Relaxation rate of a birth–death process with cooperatively repressed production

A count n = 0, 1, 2, … rises by one at rate b(n) = 50/(n² + 1) (cooperatively repressed production) and falls by one at rate d(n) = n (decay). Bound the generator's gap Δ, with no cut-off on n.

Bounds are rounded outwards (lower ones down, upper ones up), and the constant B in Hardy's inequality is rounded up. Percentages come from the printed bounds.

For any observable f, the differences f(n+1) − f(n) decay under a tridiagonal matrix whose row n is −d(n), a(n) = b(n) + d(n+1), −b(n+1). Constants drop out, so its lowest level is Δ. A positive trial vector with successive ratios v(n) gives Chen's Barta-type bound Δ ≥ inf κ(n), κ = a(n) − d(n)/v(n−1) − b(n+1)v(n).
With v = 1, κ = (n⁴ + 2n³ + 3n² + 102n + 52)/[(n² + 1)(n² + 2n + 2)], and runs 26, 16, 6, 52/17, 2.02, 1.57, …. Its infimum is the limit n → ∞, so Δ ≥ 1.
With v = 3/2, κ = (n⁵ + 5n⁴ + 9n³ − 64n² + 308n + 81)/[3(n² + 1)(n² + 2n + 2)], and runs 13.5, 34/3, 25/6, 44/17, 2.3899, 2.5627, 211/74, …. Its least value is at n = 4, so Δ ≥ 2.38.

From π(n+1)/π(n) = b(n)/d(n+1), the equilibrium π runs 0.00013, 0.0067, 0.083, 0.28, 0.35, 0.20, 0.066, 0.013, …, with median 4. Hardy's inequality gives Δ ≥ 1/(4B), where B is the largest product of a tail's probability and the resistance Σ1/(πb) between it and the median. From the unrounded π, the largest on each side are 0.368 × 0.719 for n ≤ 3 and 0.0799 × 3.52 for n ≥ 6. So Δ ≥ 1/(4 × 0.282) ≥ 0.886.

To force κ ≥ x, take p(n) = b(n+1)v(n) from the pivots p(n) = a(n) − x − b(n)d(n)/p(n−1):
n | b | d | a | p at x = 2.65, rounded down | at 2.66, up
0 | 50 | 0 | 51 | 48.35 | 48.34
1 | 25 | 1 | 27 | 23.83 | 23.83
2 | 10 | 2 | 13 | 9.51 | 9.501
3 | 5 | 3 | 9 | 4.772 | 4.762
4 | 50/17 | 4 | 135/17 | 2.825 | 2.811
5 | 25/13 | 5 | 103/13 | 1.869 | 1.843
6 | 50/37 | 6 | 309/37 | 1.363 | 1.292
7 | 1 | 7 | 9 | – | 0.9221
8 | 10/13 | 8 | 127/13 | – | 0.4356
9 | 25/41 | 9 | 435/41 | – | −4.648
As p(6) ≥ (4/3)b(7), continue with v = 4/3. Then κ(7 + j) − 2.65 ≥ (15j⁵ + 456j⁴ + 5265j³ + 26684j² + 51010j + 14500)/[60(j² + 16j + 65)(j² + 14j + 50)] ≥ 0, so Δ ≥ 2.65. The pivot −4.648 shows that a finite block has a level at or below 2.66, so Δ ≤ 2.66.

The same two tests, with x optimized:
pivots kept | tail v | Δ ≥ | Δ ≤ | width over the best upper bound | seconds
2 | 13/9 | 2.39 | 26.1 | 892% | 0.2
3 | 13/9 | 2.39 | 11.7 | 350% | 0.2
5 | 3/2 | 2.562 | 4.09 | 57% | 0.2
6 | 7/5 | 2.642 | 3.14 | 19% | 0.2
8 | 9/7 | 2.65759 | 2.682 | 0.92% | 0.2
9 | 5/4 | 2.65817 | 2.6612 | 0.11% | 0.2
11 | 6/5 | 2.65825 | 2.65827 | <0.001% | 0.2

So 2.65825 ≤ Δ ≤ 2.65827, a width of under 0.001% of the upper bound. Hardy reaches 33% of that bound, and v = 3/2 reaches 90%. The test function n has ⟨b⟩/Var n ≈ 3.92/1.28, about 1.15 times that bound (uncertified).